Bose–Bose mixture on the chain of linked triangles at filling 1/2 + 1/2

Each site of the infinite chain of linked triangles (each triangle has a base AA and a tip B, and a link joins each base to the next) holds any number of bosons a and b, with n = n_a + n_b. An A site (2/3 of all) has 1 tip bond, 1 base bond and 1 link bond, and a B site has 2 tip bonds.
H = −Σ_tip K_ij − Σ_base K_ij − ¼ Σ_link K_ij + Σ u_i, with K_ij = a_i†a_j + ¼b_i†b_j + h.c. and u = (3/2)n_a(n_a − 1) + (3/2)n_b(n_b − 1) + (9/4)n_a n_b.
Bound e, the lowest energy per site at mean density ⟨n_a⟩ = 1/2 and ⟨n_b⟩ = 1/2.

Bounds and percentage ranges are rounded outwards (lower ends down, upper ends up), and the tail's coefficients down. Gaps and other percentages come from the printed numbers.

Anderson's bound writes H as a sum of overlapping cluster Hamiltonians h, each at least its lowest level. A chemical potential handles the density: replacing u by v = u + 0.49n_a − 0.85n_b shifts e by −0.18. Each h conserves N = Σ n, so small N can be diagonalized (levels at or near the minimum are rounded down, to certified floors). For the tail of large N, h is bounded by a sum of one-site floors, since K_ij ≤ κ_i + κ_j with κ = n_a + ¼n_b, and minimizing over the composition gives u ≥ (21/16)n² − (3/2)n. Of the coefficients of n_a and n_b, the lower is used for n.
A tip bond, from A to B, has h = −K₁₂ + (4/9)v₁ + ½v₂. On |0, ab⟩, |b, a⟩, |a, b⟩, |ab, 0⟩ it is [0.945, −1/4, −1, 0; −1/4, −0.13277778, 0, −1; −1, 0, −0.20722222, −1/4; 0, −1, −1/4, 0.84]. For N = 0…3 the lowest levels, with their (N_a, N_b), are 0, −0.769 (1, 0), −0.9982 (1, 1), −0.704 (1, 2). For whole n the floor is (7/12)n² − (326/225)n ≥ 0.6n − 397/225 on A and 0.65625n² − 1.505n ≥ 0.6n − 1.585 on B, so h ≥ 0.6N − 3.3495, which is at least −0.9495 from N = 4 on.
A base bond has h = −K₁₂ + (4/9)(v₁ + v₂). On |a, b⟩, |ab, 0⟩ (symmetrized) it is [−0.16, −5/4; −5/4, 0.84]. For N = 0…4 the lowest levels, with their (N_a, N_b), are 0, −0.782 (1, 0), −1.0063 (1, 1), −0.74 (2, 1), 0.028 (2, 2). For whole n the floor is (7/12)n² − (326/225)n ≥ n − 577/225 on each end, so h ≥ N − 5.1289, which is at least −0.1289 from N = 5 on.
A link bond has 1/4 times the h of a base bond.
So e ≥ 0.18 + 2/3 × (−0.9982) + 1/3 × (−1.0063) + 1/3 × (−0.2516) ≥ −0.905.

For the star of bonds around an A site, let h be 0.78u + 0.09n_a − 0.73n_b at the centre, plus 0.395u + 0.19n_a − 0.34n_b − 0.84K for its tip neighbour, plus 0.17u + 0.15n_a − 0.13n_b − 0.5K for its base neighbour, plus 0.01u + 0.07n_a + 0.01n_b − 0.125K for its link neighbour. For N = 0…6 the lowest levels, with their (N_a, N_b), are 0, −0.853 (1, 0), −1.221 (2, 0), −1.3471 (0, 3), −1.345 (2, 2), −1.321 (2, 3), −1.269 (3, 3), and none is below −1.194 from there to N = 16. For whole n the floor is 1.02375n² − 2.545n ≥ 0.3n − 1.82125 on the centre, 0.51843n² − 1.2425n ≥ 0.3n − 1.02407 on one tip, 0.22312n² − 0.605n ≥ 0.3n − 0.91752 on one tip and 0.013125n² − 0.07n ≥ 0.3n − 2.6075 on one tip, so h ≥ 0.3N − 6.37034, which is at least −1.2704 from N = 17 on.
For the star of bonds around a B site, let h be 0.21u − 0.19n_b at the centre, plus the mean of 0.08u + 0.14n_a − 0.04n_b − 0.32K over its 2 tip neighbours. For N = 0…7 the lowest levels, with their (N_a, N_b), are 0, −0.207 (0, 1), −0.267 (2, 0), −0.28 (2, 1), −0.25 (2, 2), −0.171 (3, 2), −0.046 (3, 3), 0.133 (4, 3). For whole n the floor is 0.27562n² − 0.635n ≥ 0.12n − 0.47938 on the centre and 0.0525n² − 0.15n ≥ 0.12n − 0.3375 on each of 2 tips, so h ≥ 0.12N − 1.15438, which is at least −0.1944 from N = 8 on.
The stars add up to H with u replaced by u + 0.38n_a − 0.87n_b, so e ≥ 0.245 + 2/3 × (−1.3471) + 1/3 × (−0.28) ≥ −0.747.

Trial states bound e from above. The best Gutzwiller product of one-site states that was found has probabilities P(0), P(1), … ≈ 0.199, 0.614, 0.175, 0.012, <0.001, … with |⟨a⟩| = 0.67 and |⟨b⟩| = 0.56 on A, and 0.186, 0.640, 0.164, 0.010, <0.001, … with |⟨a⟩| = 0.62 and |⟨b⟩| = 0.56 on B. From its unrounded amplitudes, on-site energy 0.5221 and hopping −1.102 give e ≤ −0.579. Products of clusters of 2 sites, holding 1/2 of the tip bonds and 1/2 of the link bonds, give −0.598. Matrix-product states of bond dimension 2, 4 and 8 give −0.664, −0.701 and −0.708.

In the table, a cluster's bonds first have equal weights within a class, each with its share of its ends. Then each u, n_a, n_b and bond gets its own weight. The chemical potential is optimized for every entry. Sectors up to the listed N (lower for a row's smaller clusters) are certified one by one, on symmetric states, which hold the lowest level by Perron–Frobenius. A star's rim is the bonds among its tips. An asterisk means that the tail's floor is reached, so a higher N could do better. Gaps from the reweighted bounds to −0.708 are relative to T = 1.12, the size of the hopping energy in the matrix-product state.
clusters | sites | N ≤ | states in the largest sector | e ≥ (equal) | e ≥ (reweighted) | gap | seconds
bonds | 2, 2, 2 | 18 | 100 | −0.905 | −0.905 | 18% | 3
pairs of adjacent bonds of one class + base bonds + link bonds | 3, 2, 2 | 8 | 117 | −0.844 | −0.831 | 11% | 0.8
triangles + link bonds | 3, 2 | 8 | 117 | −0.791 | −0.788 | 7.1% | 0.5
stars | 4, 3 | 16 | 27225 | −0.763 | −0.745* | 3.3% | 97
stars with their rims | 4, 3 | 16 | 27225 | −0.758 | −0.736* | 2.5% | 68

For the stars with their rims, leaving the weights of n, of u or of the bonds unoptimized gives −0.754, −0.756 or −0.752. With all weights free, also making equivalent sites agree on every P(n) up to n = 4 gives −0.734. Thus −0.734 ≤ e ≤ −0.708, and the Gutzwiller bound is too high by 11% to 14% of T.

With the hopping scaled by s, using reweighted triangles + link bonds:
s | e ≥ | Gutzwiller e ≤
1/4 | −0.065 | 0.000
1/2 | −0.249 | −0.094
3/4 | −0.502 | −0.316
5/4 | −1.092 | −0.863
3/2 | −1.405 | −1.159
2 | −2.046 | −1.774
As e is concave in s, the true hopping energy at s = 1 is at least (−2.046 + 0.708)/1 = −1.338 and at most (−0.708 + 0.249)/0.5 = −0.918.